A massless particle in the Morse potential in two dimensions: local-energy bounds for a nonlocal operator

In the continuum in two dimensions (ħ = c = 1), H = |p| + V(r), where |p| = √(−∇²) and V = 300(12e^(−2r) − 2e^(−r)). Bound the lowest level E for m = 0, |m| = 1 and |m| = 3. Gaps are relative to the binding energy.

Bounds are rounded outwards (lower ones down, upper ones up). Gaps come from the printed numbers.

Dividing out r^|m| turns each sector into the radial problem in D = 2 + 2|m| dimensions. The kernel of |p| is negative off the diagonal, so Barta's inequality survives: E ≥ inf L, with L = V + (|p|ψ)/ψ, for any positive ψ. Take ψ = z^h Q(z), with z = a²/(a² + r²), h = (D + 1)/2 and a polynomial Q. Since z^h is the Poisson kernel, |p| acts on it by a derivative in a, and further derivatives give |p|z^(h+j) = z^h Tⱼ(z)/a, with T₀ = 2hz − 1 and Tⱼ₊₁ = Tⱼ + [Tⱼ/2 − (1 − z)(hTⱼ + zTⱼ′)]/(h + j). For each number of terms, a is chosen anew and linear programs choose Q, which is rounded to integers, and interval arithmetic proves each infimum. The tables show L at a few radii, the Ritz upper bound from the same functions, and the gap between the two bounds.

For m = 0, D = 2, and the recursion starts with T₀ = −1 + 3z, T₁ = −1/3 − 2z + 5z², T₂ = −1/5 − 3z/5 − 3z² + 7z³ and T₃ = −1/7 − 12z/35 − 6z²/7 − 4z³ + 9z⁴.
- a = 4 and Q = 1 give L = V + (−1 + 3z)/4 ≥ −24.8, tightest at r ≈ 2.5. This ψ has ⟨|p|⟩ = 1/4 and ⟨V⟩ ≈ 96.337.
- a = 2 and Q = 1 + 442z − 1176z² + 782z³ give L = V + (−2609 − 46569z + 532110z² − 1192800z³ + 738990z⁴)/(210Q) ≥ −24.3, tightest at r ≈ 2.5.
- With two or three terms the search removed under 15% of the error, so no bound is listed.
terms | L(0.5) | L(1.5) | L(3) | L(6) | L(15) | lower | upper | gap | lower bound's time
1 | 960.9 | 45.8 | −20.7 | −1.5 | −0.2 | −24.8 | 96.59 | 549% | 7 ms
4 | 962.3 | 43.3 | −20.4 | −1.9 | −1.9 | −24.3 | −11.08 | 60% | 0.3 s
With up to eight terms Ritz reaches −19.60, which leaves a gap of 21% of the binding energy, itself about 22.1.

For |m| = 1, D = 4, and the recursion starts with T₀ = −1 + 5z, T₁ = −1/5 − 2z + 7z², T₂ = −3/35 − 3z/7 − 3z² + 9z³ and T₃ = −1/21 − 4z/21 − 2z²/3 − 4z³ + 11z⁴.
- a = 3 and Q = 1 give L = V + (−1 + 5z)/3 ≥ −24.4, tightest at r ≈ 2.5. This ψ has ⟨|p|⟩ = 2/3 and ⟨V⟩ ≈ 34.019.
- a = 2 and Q = 1 + 478z − 1452z² + 1102z³ give L = V + (−517 − 11311z + 146314z² − 366996z³ + 254562z⁴)/(42Q) ≥ −24, tightest at r ≈ 2.5.
- With two or three terms the search removed under 15% of the error, so no bound is listed.
terms | L(0.5) | L(1.5) | L(3) | L(6) | L(15) | lower | upper | gap | lower bound's time
1 | 961.7 | 46.4 | −20.4 | −1.5 | −0.3 | −24.4 | 34.69 | 269% | 9 ms
4 | 963.9 | 15.7 | −20.1 | −1.8 | −1.8 | −24 | −13.62 | 47% | 0.4 s
With up to eight terms Ritz reaches −20.14, which leaves a gap of 18% of the binding energy, itself about 22.0.

For |m| = 3, D = 8, and the recursion starts with T₀ = −1 + 9z, T₁ = −1/9 − 2z + 11z² and T₂ = −1/33 − 3z/11 − 3z² + 13z³.
- a = 3 and Q = 1 give L = V + (−1 + 9z)/3 ≥ −23.6, tightest at r ≈ 2.5. This ψ has ⟨|p|⟩ = 4/3 and ⟨V⟩ ≈ −6.2733.
- a = 1.5 and Q = 7 − 29z + 31z² give L = V + (−934 + 22284z − 81576z² + 79794z³)/(297Q) ≥ −23.4, tightest at r ≈ 2.5.
- With two or four terms the search removed under 15% of the error, so no bound is listed.
terms | L(0.5) | L(1.5) | L(3) | L(6) | L(15) | lower | upper | gap | lower bound's time
1 | 963.0 | 47.4 | −19.8 | −1.2 | −0.2 | −23.6 | −4.93 | 86% | 8 ms
3 | 966.7 | 42.5 | −19.7 | −1.4 | −0.4 | −23.4 | −9.29 | 65% | 0.2 s
With up to eight terms Ritz reaches −19.82, which leaves a gap of 17% of the binding energy, itself about 21.6.

These bounds don't separate m = 0 from |m| = 1.